Two-photon Rabi model: can a converged truncation be trusted?

A doublet (σz = ±1, σ₊ = σ₋† = |↑⟩⟨↓|) couples to an untruncated oscillator a. In units of a's quantum,
H = a†a + 4σz + 0.51(a² + a†²)(σ₊ + σ₋).
Among the states that H connects to |1,↓⟩ (one quantum), the lowest level seems to settle when a few are kept. Is that plateau the sector's ground energy?

Bounds are rounded outwards (lower ones down, upper ones up).

a²σ₊ annihilates |1,↓⟩, and a†²σ₊ and a†²σ₋ alternately generate |1,↓⟩, |3,↑⟩, |5,↓⟩, |7,↑⟩, |9,↓⟩, …. In this chain d(n) = ⟨n|H|n⟩ and β(n) = ⟨n−1|H|n⟩², counting sites from 0.
|4j+1,↓⟩: d(2j) = (4j+1) − 4 = 4j − 3, β(2j) = 0.2601(4j+1)(4j).
|4j+3,↑⟩: d(2j+1) = (4j+3) + 4 = 4j + 7, β(2j+1) = 0.2601(4j+3)(4j+2).
Thus d = −3, 7, 1, 11, 5, 15, 9, 19, … and β = 0, 1.5606, 5.202, 10.9242, 18.7272, 28.611, 40.5756, 54.621, ….

Cut after sites 1, 2, 3, 4, 6 and 8, the chain gives the upper bounds −3.153697, −3.174784, −3.180316, −3.181727, −3.182319 and −3.182389.

Further along, a flat wave of alternating sign has about this energy:
n | (d(n) + d(n+1))/2 | β(n+1) | β(n+2) | mean d minus both √β
2 | 6 | 10.9242 | 18.7272 | −1.63
4 | 10 | 28.611 | 40.5756 | −1.72
10 | 22 | 131.6106 | 156.06 | −1.96
20 | 42 | 469.7406 | 514.998 | −2.37
40 | 82 | 1770.2406 | 1857.114 | −3.17
100 | 202 | 10665.6606 | 10877.382 | −5.57
200 | 402 | 42137.7606 | 42557.562 | −9.57
400 | 802 | 167505.9606 | 168341.922 | −17.6

Far out, d grows as 4j and √β as 2.04j. Put the amplitudes 1, −1, … on the 100 sites from n = 2j, which have 99 links between them. The energy is (Σd − 2Σ√β)/100:
j | Σd | Σ√β ≥ | energy ≤
10 | 14000 | 7093.78 | −1.8
50 | 30000 | 15172.22 | −3.4
100 | 50000 | 25270.23 | −5.4
200 | 90000 | 45466.23 | −9.3
1000 | 410000 | 207034.24 | −40.6
Its leading term is (4 − 198·2.04/100)j ≈ −0.0392j, which tends to −∞. So H has no lower bound in this sector, and −3.182389 is not a ground-state energy.

Longer cuts give −3.182403 after site 90, −5.18 after site 150 and −10 after site 300.